Testing eleven moments of four fermion modes

The c are fermion operators, and n = c†c. Does any state have these means?
  (a) ⟨n₁⟩ = 0.46, ⟨n₄⟩ = 0.34, ⟨n₁n₂⟩ = 0.32, ⟨n₁n₃⟩ = 0.02, ⟨n₁n₄⟩ = 0.02, ⟨n₂n₄⟩ = 0, ⟨n₃n₄⟩ = 0.22, ⟨c†₁c₄⟩ = −0.08, ⟨n₂c†₁c₄⟩ = 0.1, ⟨n₃c†₁c₄⟩ = −0.08, ⟨c†₁c†₃c₄c₂⟩ = −0.2
  (b) ⟨n₁⟩ = 0.34, ⟨n₄⟩ = 0.46, ⟨n₁n₂⟩ = 0.12, ⟨n₁n₃⟩ = 0.1, ⟨n₁n₄⟩ = 0.02, ⟨n₂n₄⟩ = 0.02, ⟨n₃n₄⟩ = 0.12, ⟨c†₁c₄⟩ = −0.02, ⟨n₂c†₁c₄⟩ = −0.32, ⟨n₃c†₁c₄⟩ = 0.2, ⟨c†₁c†₃c₄c₂⟩ = 0.2
  (c) ⟨n₁⟩ = 0.42, ⟨n₄⟩ = 0.42, ⟨n₁n₂⟩ = 0.08, ⟨n₁n₃⟩ = 0.32, ⟨n₁n₄⟩ = 0.02, ⟨n₂n₄⟩ = 0.32, ⟨n₃n₄⟩ = 0.08, ⟨c†₁c₄⟩ = −0.32, ⟨n₂c†₁c₄⟩ = −0.16, ⟨n₃c†₁c₄⟩ = −0.16, ⟨c†₁c†₃c₄c₂⟩ = 0.32
  (d) ⟨n₁⟩ = 0.74, ⟨n₄⟩ = 0.66, ⟨n₁n₂⟩ = 0.42, ⟨n₁n₃⟩ = 0, ⟨n₁n₄⟩ = 0.32, ⟨n₂n₄⟩ = 0.22, ⟨n₃n₄⟩ = 0.22, ⟨c†₁c₄⟩ = −0.12, ⟨n₂c†₁c₄⟩ = −0.42, ⟨n₃c†₁c₄⟩ = −0.2, ⟨c†₁c†₃c₄c₂⟩ = −0.1

(a) For A = x₁·c†₁c₄c₂ + x₂·c†₄c₃c₁ + x₃·n₄c₂ + x₄·n₄c₃ with real x, every state has ⟨A†A + AA†⟩ = xᵀMx ≥ 0 (the T2 condition). Here Mᵢⱼ is the real part of ⟨Oᵢ†Oⱼ + OⱼOᵢ†⟩, for the operators O in A. The given means are real, so the adjoint of each operator has the same mean:
  M₁₁ = ⟨n₁⟩ − ⟨n₁n₂⟩ − ⟨n₁n₄⟩ + ⟨n₂n₄⟩; M₁₂ = 0; M₁₃ = ⟨c†₁c₄⟩ − ⟨n₂c†₁c₄⟩; M₁₄ = ⟨c†₁c†₃c₄c₂⟩
  M₂₂ = ⟨n₄⟩ + ⟨n₁n₃⟩ − ⟨n₁n₄⟩ − ⟨n₃n₄⟩; M₂₃ = ⟨c†₁c†₃c₄c₂⟩; M₂₄ = −⟨n₃c†₁c₄⟩
  M₃₃ = ⟨n₄⟩; M₃₄ = 0
  M₄₄ = ⟨n₄⟩
With the given numbers, M = [[0.12, 0, −0.18, −0.2], [0, 0.12, −0.2, 0.08], [−0.18, −0.2, 0.34, 0], [−0.2, 0.08, 0, 0.34]]. No principal 2 × 2 minor is negative. Completing squares,
  50xᵀMx = (2/3)(3x₂ − 5x₃ + 2x₄)² + (1/3)(−27x₁ + x₃ + 20x₄)² − (17/7)(−10x₁ + 7x₄)² + (41/7)x₁².

The squared forms are independent, so a negative coefficient makes xᵀMx negative for some x, and no state has these means. For example, A = n₄c₂ + c†₁c₄c₂ + c†₄c₃c₁ demands ⟨n₁⟩ + 2⟨n₄⟩ + 2⟨c†₁c₄⟩ − ⟨n₁n₂⟩ + ⟨n₁n₃⟩ − 2⟨n₁n₄⟩ + ⟨n₂n₄⟩ − ⟨n₃n₄⟩ − 2⟨n₂c†₁c₄⟩ + 2⟨c†₁c†₃c₄c₂⟩ ≥ 0, but 0.46 + 2·0.34 + 2·(−0.08) − 0.32 + 0.02 − 2·0.02 − 0.22 − 2·0.1 + 2·(−0.2) = −0.18.

(b) With the given numbers, M = [[0.22, 0, 0.3, 0.2], [0, 0.42, 0.2, −0.2], [0.3, 0.2, 0.46, 0], [0.2, −0.2, 0, 0.46]]. Completing squares,
  50xᵀMx = (1/11)(11x₁ + 15x₃ + 10x₄)² + (1/77)(55x₂ + 14x₃ − 75x₄)² − (1/896)(128x₂ − 305x₄)² + (5719/128)x₄².

No state has these means: A = −n₄c₂ − n₄c₃ + 2c†₁c₄c₂ demands 4⟨n₁⟩ + 2⟨n₄⟩ − 4⟨c†₁c₄⟩ − 4⟨n₁n₂⟩ − 4⟨n₁n₄⟩ + 4⟨n₂n₄⟩ + 4⟨n₂c†₁c₄⟩ − 4⟨c†₁c†₃c₄c₂⟩ ≥ 0, but 4·0.34 + 2·0.46 − 4·(−0.02) − 4·0.12 − 4·0.02 + 4·0.02 + 4·(−0.32) − 4·0.2 = −0.2.

(c) With the given numbers, M = [[0.64, 0, −0.16, 0.32], [0, 0.64, 0.32, 0.16], [−0.16, 0.32, 0.42, 0], [0.32, 0.16, 0, 0.42]]. Completing squares,
  50xᵀMx = 2(4x₁ − x₃ + 2x₄)² + 2(4x₂ + 2x₃ + x₄)² + 11x₃² + 11x₄².

No square has a negative coefficient, which proves nothing by itself. But the means are those of 2|1100⟩ + 4|1010⟩ + |1001⟩ + 3|0110⟩ + 4|0101⟩ + 2|0011⟩ (created in the order of the modes), of squared norm 50.

(d) With the given numbers, M = [[0.22, 0, 0.3, −0.1], [0, 0.12, −0.1, 0.2], [0.3, −0.1, 0.66, 0], [−0.1, 0.2, 0, 0.66]]. Completing squares,
  50xᵀMx = (1/6)(6x₂ − 5x₃ + 10x₄)² + (1/11)(11x₁ + 15x₃ − 5x₄)² + (1/957)(125x₃ + 116x₄)² − (461/58)x₃².

No state has these means: A = −n₄c₂ + n₄c₃ + 2c†₁c₄c₂ − 2c†₄c₃c₁ demands 4⟨n₁⟩ + 6⟨n₄⟩ − 4⟨c†₁c₄⟩ − 4⟨n₁n₂⟩ + 4⟨n₁n₃⟩ − 8⟨n₁n₄⟩ + 4⟨n₂n₄⟩ − 4⟨n₃n₄⟩ + 4⟨n₂c†₁c₄⟩ + 4⟨n₃c†₁c₄⟩ + 8⟨c†₁c†₃c₄c₂⟩ ≥ 0, but 4·0.74 + 6·0.66 − 4·(−0.12) − 4·0.42 − 8·0.32 + 4·0.22 − 4·0.22 + 4·(−0.42) + 4·(−0.2) + 8·(−0.1) = −0.12.